Building the Kantorovich potential of five electrons on 9 sites of a triangular lattice

A finite lattice model has five electrons, at most one per site. Along two unit vectors at 60°, the sites are A (1,0), B (0,1), C (1,1), D (1,2), E (2,2), F (0,3), G (1,3), H (0,4), J (1,4):

   A
  B C
     D E
    F G
     H J

The Coulomb pair energy 36/r is rounded to w = 36, 21, 18, 14, 12, 10, 9 at squared distances r² = 1, 3, 4, 7, 9, 13, 16. The mean occupations are ρ = A 0.65, B 0.35, C 0.6, D 0.6, E 0.95, F 0.35, G 0.6, H 0.35, J 0.55. A plan is a mixture of configurations (lists of occupied sites) with these means, and V is the least mean repulsion of any plan. No quantum state with these occupations has less.

The pair energies are
   B  C  D  E  F  G  H  J
A 36 36 18 14 14 12 10  9
B    36 21 14 18 14 12 10
C       36 21 21 18 14 12
D          36 36 36 21 18
E             21 36 18 21
F                36 36 21
G                   36 36
H                      36

Given any potential u on the sites, call a configuration's repulsion minus its sum of u its net energy. If c is the lowest of the 126 net energies, averaging gives V ≥ c + Σ u_i ρ_i. Start from the Hartree potential Σ_{j≠i} w_ij ρ_j, rounded: u = A 79, B 95, C 107, D 126, E 95, F 115, G 124, H 103, J 89. The lowest are ABDGH, BCDGH, with c = 216 − 79 − 95 − 126 − 124 − 103 = −311, so V ≥ −311 + 514.3 = 203.3.

If every lowest configuration has at most k electrons in a set S, but ρ(S) > k, raising u on S by δ gains δ(ρ(S) − k), until a fuller configuration ties. Each step scans many sets for an S with a large gain. It lists the configurations that are lowest, then one that ties with them soonest and its present net energy.
1. S = AE has ρ = 1.6 but gets at most 1 from ABDGH, BCDGH. ABDEH has 2 there, at 200 − 79 − 95 − 126 − 95 − 103 = −298, so δ = 13. Now u = (92, 95, 107, 126, 108, 115, 124, 103, 89), c = −324, V ≥ 211.1.
2. S = CDEG has ρ = 2.75 but gets 2 from ABDEH, ABDGH. ACEGH has 3 there, at 215 − 92 − 107 − 108 − 124 − 103 = −319, so δ = 5. Now u = (92, 95, 112, 131, 113, 115, 129, 103, 89), c = −334, V ≥ 214.85.
3. S = CDEGJ has ρ = 3.3 but gets at most 3 from ABDEH, ABDGH, ACEGH. ACDGJ has 4 there, at 231 − 92 − 112 − 131 − 129 − 89 = −322, so δ = 12. Now u = (92, 95, 124, 143, 125, 115, 141, 103, 101), c = −370, V ≥ 218.45.
4. S = BDEF has ρ = 2.25 but gets 1 from ACDGJ, ACEGH. ADEFJ has 3 there, at 208 − 92 − 143 − 125 − 115 − 101 = −368, so δ = 2/2 = 1. Now u = (92, 96, 124, 144, 126, 116, 141, 103, 101), c = −371, V ≥ 219.7.
5. S = ABCDE has ρ = 3.15 but gets 3 from ACDGJ, ACEGH, ADEFJ, BCEGH. ACDEJ has 4 there, at 221 − 92 − 124 − 144 − 126 − 101 = −366, so δ = 5. Now u = (97, 101, 129, 149, 131, 116, 141, 103, 101), c = −386, V ≥ 220.45.
6. S = DEG has ρ = 2.15 but gets 2 from ACDEJ, ACDGJ, ACEGH, ADEFJ, BCDEJ, BCEGH. ACDEG has 3 there, at 263 − 97 − 129 − 149 − 131 − 141 = −384, so δ = 2. Now u = (97, 101, 129, 151, 133, 116, 143, 103, 101), c = −390, V ≥ 220.75.
7. S = EGJ has ρ = 2.1 but gets 2 from ACDEG, ACDEJ, ACDGJ, ACEGH, ADEFJ, ADEGH, BCDEJ, BCEGH. ADEGJ has 3 there, at 236 − 97 − 151 − 133 − 143 − 101 = −389, so δ = 1. Now u = (97, 101, 129, 151, 134, 116, 144, 103, 102), c = −392, V ≥ 220.85.

The lowest configurations can now be mixed into ρ, and such a plan attains the bound:
probability | configuration | repulsion | sum of u
0.35 | ADEFJ | 18 + 14 + 14 + 9 + 36 + 36 + 18 + 21 + 21 + 21 = 208 | 600
0.2 | BCEGH | 36 + 14 + 14 + 12 + 21 + 18 + 14 + 36 + 18 + 36 = 219 | 611
0.1 | ACDEG | 36 + 18 + 14 + 12 + 36 + 21 + 18 + 36 + 36 + 36 = 263 | 655
0.1 | ACEGH | 36 + 14 + 12 + 10 + 21 + 18 + 14 + 36 + 18 + 36 = 215 | 607
0.1 | BCEGJ | 36 + 14 + 14 + 10 + 21 + 18 + 12 + 36 + 21 + 36 = 218 | 610
0.05 | ACDGJ | 36 + 18 + 12 + 9 + 36 + 18 + 12 + 36 + 18 + 36 = 231 | 623
0.05 | ADEGH | 18 + 14 + 12 + 10 + 36 + 36 + 21 + 36 + 18 + 36 = 237 | 629
0.05 | BCDEJ | 36 + 21 + 14 + 10 + 36 + 21 + 12 + 36 + 18 + 21 = 225 | 617
Hence V = 0.35·208 + 0.2·219 + 0.1·263 + 0.1·215 + 0.1·218 + 0.05·231 + 0.05·237 + 0.05·225 = 220.85, which is 36.52 below the mean field, Σ_{i<j} w_ij ρ_i ρ_j = 257.37. Relative to that 36.52, the gap was 48% initially, 16% after step 2, 3.1% after step 4 and 0.27% after step 6.

Since c doesn't depend on ρ, the same u is a tangent bound for every other density:
charge moved | tangent bound | exact | an optimal plan
0.1 from H to F | 220.85 + 0.1·13 = 222.15 | 222.2 | 0.4 ADEFJ + 0.25 BCEGH + 0.15 ACDEG + 0.1 BCEGJ + 0.05 ACDGJ + 0.05 ACEFG
0.3 from C to B | 220.85 − 0.3·28 = 212.45 | 214.8 | 0.35 ADEFJ + 0.25 BCEGH + 0.1 ABDEG + 0.1 ABEGH + 0.05 ABDEJ + 0.05 ABDGJ + 0.05 BCEGJ + 0.05 BDEGJ
0.45 from D to F | 220.85 − 0.45·35 = 205.1 | 213.85 | 0.2 BCEGH + 0.15 ADEFJ + 0.15 AEFGH + 0.15 BCEFJ + 0.1 ACEFG + 0.1 ACEFJ + 0.1 AEFGJ + 0.05 ACFGJ
0.6 from D to B | 220.85 − 0.6·50 = 190.85 | 204.75 | 0.35 ABEGH + 0.25 BCEFJ + 0.1 ABCEG + 0.1 BCEGJ + 0.05 ABCEJ + 0.05 ABCGJ + 0.05 ABEFJ + 0.05 ACEFJ